Band minimum with anisotropic spin–orbit coupling, in a rectangular lattice with plane group pg

A spin-½ particle in the infinite plane has H = p² + 0.8 p₁σy − 0.4 p₂σx + V, where p₁ and p₂ are the components of −i∇ along ∇x and across it (on the side of ∇y), and

V = 0.8 C₁ + 0.6 C₂ − 0.6 C₃
C₁ = cos x
C₂ = sin x cos y
C₃ = sin 2y

The coordinates are the phases bᵢ·r of the cell's reciprocal basis, so ∇² = ∂x² + 0.75∂y², with energies in units of ħ²b₁²/2m. Reciprocal vectors G = (h, j) have integer entries, and |G|² = h² + 0.75j². Bound its least energy E₁ over all Bloch vectors.

Bounds are rounded outwards (lower ones down, upper ones up), and squared distances are rounded up. Percentages come from the printed numbers.

Term by term V ≥ −(0.8×1 + 0.6×1 + 0.6×1) = −2, and subdividing the cell proves V ≥ v = −1.52. First bound E₀, the least energy of p² + V, whose eigenfunction is positive and so fully symmetric.

function | t = p² | mean square
f₁ = 1 | 0 | 1
f₂ = cos x | 1 | 1/2
f₃ = sin x cos y | 1.75 | 1/4
f₄ = sin 2y | 3 | 1/2
f₅ = cos 2x | 4 | 1/2
f₆ = cos x sin 2y | 4 | 1/4
f₇ = sin 2x cos y | 4.75 | 1/4

C₁f₁ = f₂
C₂f₁ = f₃
C₃f₁ = f₄
Vf₁ = 0.8 f₂ + 0.6 f₃ − 0.6 f₄
C₁f₂ = (1/2) f₁ + (1/2) f₅
C₂f₂ = (1/2) f₇
C₃f₂ = f₆
Vf₂ = 0.4 f₁ + 0.4 f₅ − 0.6 f₆ + 0.3 f₇

Orthogonal to f₁ and f₂, p² + V ≥ t + v ≥ 1.75 − 1.52 = 0.23. So E = −0.463 is a lower bound if the Schur complement of p² + V − E on f₁ and f₂ is nonnegative. Each other function lowers that by at most the product of its couplings over t + v − E, which leaves [[a, b], [b, c]], with
a = 0.463 − 0.09/0.693 − 0.18/1.943 ≥ 0.2404
c = 0.7315 − 0.17/2.943 − 0.0225/3.693 ≥ 0.6676
b = 0.4
As a > 0 and ac ≥ b², E₀ ≥ −0.463. From above, f₁ + u f₂ has energy (0.8 u + 0.5 u²)/(1 + 0.5 u²), and u = −0.64 gives E₀ ≤ −0.254. More functions give −0.3601 ≤ E₀ ≤ −0.3600.

Without V the least energy is min [p² − 0.8 |p|] = −0.16, so E₁ ≥ −1.680. Multiplying the minimizing spinor plane wave by that eigenfunction gives E₁ ≤ E₀ − 0.16 ≤ −0.520. Completing squares, H = (p₁ + 0.4σy)² + (p₂ − 0.2σx)² − 0.2 + V. A gauge field, even a matrix one, can't bring the kinetic energy below that of the spinor's modulus, so this diamagnetic inequality gives E₁ ≥ E₀ − 0.2 ≥ −0.561. Or give a share s of p² to the spin terms and the rest to V, and add the two parts' least energies. These rows include the best of s = 0.1, 0.2, …, 0.9:

s | spin part ≥ | lattice part ≥ | E₁ ≥
0.3 | −0.534 | −0.460 | −0.994
0.5 | −0.320 | −0.561 | −0.881
0.7 | −0.229 | −0.717 | −0.946

V's symmetries, with the spin turned to match, and time reversal leave 1/4 of the zone, a quadrilateral with corners Γ = (0, 0), Y = (0, 1/2), X = (1/2, 0) and S = (1/2, 1/2). Keep 142 spinor waves, and use H ≥ p² − 0.8 |p| − 1.52 on the rest, with |p| ≥ |G| − max |k|, in a Schur complement at energy 0.5, to get a lower matrix. Cut the domain into cells, and let μ be the lower matrix's least eigenvalue at k, which is at most the lowest band there. For any point c, μ − |k − c|² is concave in k, so its least value at the corners bounds the whole cell. With rounded entries, eight triangles give E₁ ≥ −0.544:

corners | μ there | c | squared distance to c | least difference
Γ, Y, (1/4, 1/4) | −0.486, −0.448, −0.521 | (0.14, 0.2) | 0.050, 0.088, 0.014 | −0.536
Γ, (1/4, 0), (1/4, 1/4) | −0.486, −0.517, −0.521 | (0.19, 0.14) | 0.051, 0.019, 0.013 | −0.537
(1/4, 0), (3/8, 1/8), (1/4, 1/4) | −0.517, −0.533, −0.521 | (0.32, 0.14) | 0.020, 0.004, 0.014 | −0.537
(1/4, 0), X, (3/8, 1/8) | −0.517, −0.521, −0.533 | (0.38, 0.05) | 0.019, 0.017, 0.005 | −0.538
(1/4, 1/4), Y, S | −0.521, −0.448, −0.465 | (0.27, 0.37) | 0.012, 0.086, 0.066 | −0.534
(1/4, 1/4), (3/8, 1/8), (1/2, 1/4) | −0.521, −0.533, −0.532 | (0.4, 0.24) | 0.023, 0.011, 0.011 | −0.544
(1/4, 1/4), (1/2, 1/4), S | −0.521, −0.532, −0.465 | (0.4, 0.25) | 0.023, 0.010, 0.057 | −0.544
(3/8, 1/8), X, (1/2, 1/4) | −0.533, −0.521, −0.532 | (0.46, 0.15) | 0.008, 0.019, 0.010 | −0.542

Ritz's value at (1/2, 5/32), found by the bisection below, gives E₁ ≤ −0.536502. The slack is the distance to the best upper bound, as a share of E₀ − E₁ ≈ 0.177. Now bisect the worst cell repeatedly, each half keeping its parent's bound if that is better. Here the corner values and distances aren't rounded.

method | E₁ ≥ | slack | time
diamagnetic | −0.561 | 14% | –
sharing, s = 0.5 | −0.881 | 195% | –
two triangles | −0.590 | 30% | 48 ms
eight triangles | −0.5422 | 3.2% | 0.3 s
30 triangles | −0.536556 | 0.031% | 1.1 s

So −0.536556 ≤ E₁ ≤ −0.536502. At Γ the band is at least −0.486, so the minimum isn't there. The spin terms gain between 1.10 and 1.11 times what they do without V. At other couplings:

spin–orbit terms times | E₀ − E₁ | without V | a near-best k
0.5 | [0.041, 0.042] | 0.040 | (0.20, 0)
1 | [0.176, 0.177] | 0.160 | (0.50, 0.16)
1.5 | [0.385, 0.386] | 0.360 | (0.50, 0.19)